Replacing the long-range repulsion in a C₁₁H₁₁ radical with one square by a short-range lower bound

The molecule is C₁₁H₁₁, with the SMILES [CH2]C=CC1=CC(C(=C)C=C)=C1. Its 11 carbons, numbered in that order, have one π orbital each, and the 11 bonds are 1–2–…–8, 9–10, 4–11, 6–11 and 7–9. The Hamiltonian is H = −t Σ hᵢⱼ + U Σ nᵢ↑nᵢ↓ + Σ Vᵢⱼ(nᵢ − 1)(nⱼ − 1), where hᵢⱼ = Σσ (c†ᵢσ cⱼσ + h.c.) hops along a bond. Here t = 2.4 eV and U = 11.26 eV. The geometry is idealized as flat, with bonds of 1.4 Å, regular rings, radial bonds from the rings and 120° angles in the chains; 1–2–3–4, 2–3–4–11, 5–6–7–9 and 6–7–9–10 are trans. The last sum has each pair of atoms once. At r Å apart, Vᵢⱼ is Ohno's form U/√(1 + (Ur/14.4)²) rounded to 0.01 eV, which at the shortest distances gives 7.59 eV at 1.40 Å, 6.11 eV at 1.98 Å and 5.25 eV at 2.425 Å.

E₀ is the lowest energy of this finite Pariser–Parr–Pople model with 11 π electrons. How much of the repulsion can a short-range model keep, while staying below it as an operator?

Bounds are rounded outwards (lower ones down, upper ones up), and the uniform repulsion W is rounded down. Errors come from the printed numbers.

Up to one-body terms the repulsion is ½Σᵢⱼ Vᵢⱼnᵢnⱼ, with Vᵢᵢ = U. Some of its rows are:
atom 1: 11.26, 7.59, 5.25, 3.67, 3.08, 2.50, 2.03, 1.87, 1.79, 1.53, 2.79
atom 2: 7.59, 11.26, 7.59, 5.25, 4.30, 3.24, 2.50, 2.28, 2.13, 1.79, 3.60
atom 3: 5.25, 7.59, 11.26, 7.59, 4.99, 3.98, 2.91, 2.50, 2.50, 2.03, 4.99
atom 4: 3.67, 5.25, 7.59, 11.26, 7.59, 6.11, 3.98, 3.24, 3.24, 2.50, 7.59
atom 5: 3.08, 4.30, 4.99, 7.59, 11.26, 7.59, 4.99, 4.30, 3.60, 2.79, 6.11
atom 6: 2.50, 3.24, 3.98, 6.11, 7.59, 11.26, 7.59, 5.25, 5.25, 3.67, 7.59

Put xᵢ = nᵢ − 1, so that Σxᵢ = 0; all eigenvalues below are on such neutral vectors. If V − W is positive semidefinite on them, dropping ½x·(V − W)x can only lower the energy. This is Onsager's argument, and it leaves the repulsion W and a one-body potential. The simpler model's ground state, tried in the full H, also gives an upper bound. A uniform on-site W can be as large as V's least eigenvalue, 1.721 eV, whose charge pattern is (0.01, −0.09, 0.17, −0.38, 0.35, −0.52, 0.46, −0.18, −0.24, 0.08, 0.33). With W = 1.72 eV, the dropped term's mean in H's numerical ground state is spread over V's eigenvectors as follows.

eigenvalue v | ⟨x²⟩ along it | ½(v − 1.72)⟨x²⟩
1.721 | 0.6146 | 0.0003
2.157 | 0.6091 | 0.133
2.764 | 0.5576 | 0.291
3.303 | 0.5307 | 0.420
4.483 | 0.4554 | 0.629
5.149 | 0.3262 | 0.559
6.074 | 0.2692 | 0.586
8.074 | 0.1539 | 0.489
13.591 | 0.0902 | 0.535
21.072 | 0.0418 | 0.404

A small semidefinite program then chooses, for each of three ranges, a W that is positive semidefinite on neutral vectors and makes that mean nearly least, and V − W ⪰ 0 is checked exactly after rounding. The table has each entry where some W isn't 0.

atom or pair | V | W on-site | W up to one bond | W up to two bonds
1 | 11.26 | 5.82 | 7.91 | 9.34
2 | 11.26 | 0.85 | 5.08 | 7.98
3 | 11.26 | 3.74 | 2.99 | 6.43
4 | 11.26 | 0.27 | 4.75 | 4.46
5 | 11.26 | 2.43 | 4.14 | 4.11
6 | 11.26 | 1.44 | 1.94 | 5.93
7 | 11.26 | 0.28 | 4.79 | 5.28
8 | 11.26 | 4.31 | 6.27 | 5.60
9 | 11.26 | 1.72 | 3.97 | 4.68
10 | 11.26 | 4.15 | 4.87 | 6.48
11 | 11.26 | 2.93 | 4.17 | 5.19
1–2 | 7.59 | 0 | 3.20 | 5.18
2–3 | 7.59 | 0 | 0.64 | 3.62
3–4 | 7.59 | 0 | 1.31 | 1.97
4–5 | 7.59 | 0 | 1.36 | 1.17
4–11 | 7.59 | 0 | 1.67 | 1.63
5–6 | 7.59 | 0 | 0.13 | 1.99
6–7 | 7.59 | 0 | 1.01 | 2.43
6–11 | 7.59 | 0 | 0.28 | 2.16
7–8 | 7.59 | 0 | 2.16 | 2.00
7–9 | 7.59 | 0 | 1.29 | 1.94
9–10 | 7.59 | 0 | 1.11 | 2.13
1–3 | 5.25 | 0 | 0 | 2.21
2–4 | 5.25 | 0 | 0 | 0.61
3–5 | 4.99 | 0 | 0 | −0.14
3–11 | 4.99 | 0 | 0 | 0.41
4–6 | 6.11 | 0 | 0 | 0.90
5–7 | 4.99 | 0 | 0 | 0.09
5–11 | 6.11 | 0 | 0 | 0.30
6–8 | 5.25 | 0 | 0 | 0.79
6–9 | 5.25 | 0 | 0 | 0.52
7–10 | 5.25 | 0 | 0 | 0.56
7–11 | 4.99 | 0 | 0 | 0.36
8–9 | 5.25 | 0 | 0 | −0.02

Each interacting model's energy is certified by Barta's inequality in Lieb's cone of spin-reflection-positive states, in about 0.8 s. The best determinant found gives −20.711 eV, which is 1.462 eV above the last row's upper bound. Errors are measured from that bound, as shares of this correlation energy.

W | largest eigenvalue of V − W | dropped term's mean in H's state | Σ⟨nᵢ↑nᵢ↓⟩ in the simpler model | E₀ ≥ | E₀ ≤ | lower bound's error
none (Hartree) | 21.07 | 7.186 | 2.62 | −31.272 | −19.937 | 622%
uniform on-site | 19.35 | 4.046 | 2.29 | −27.042 | −21.099 | 333%
on-site | 18.58 | 2.830 | 2.09 | −25.539 | −21.461 | 230%
up to one bond | 13.74 | 1.337 | 1.98 | −23.696 | −21.933 | 104%
up to two bonds | 10.01 | 0.676 | 1.89 | −22.894 | −22.121 | 49%
all of V | 0.00 | 0.000 | 1.82 | −22.174 | −22.173 | –

Cutting V off in the fluctuations x, while keeping the one-body potential, isn't safe. Taking U alone or U and the bonds' Vᵢⱼ as W leaves least eigenvalues of −9.54 and −10.57 eV in V − W, and gives energies of about −12.958 and −29.989 eV, the first of which is above E₀.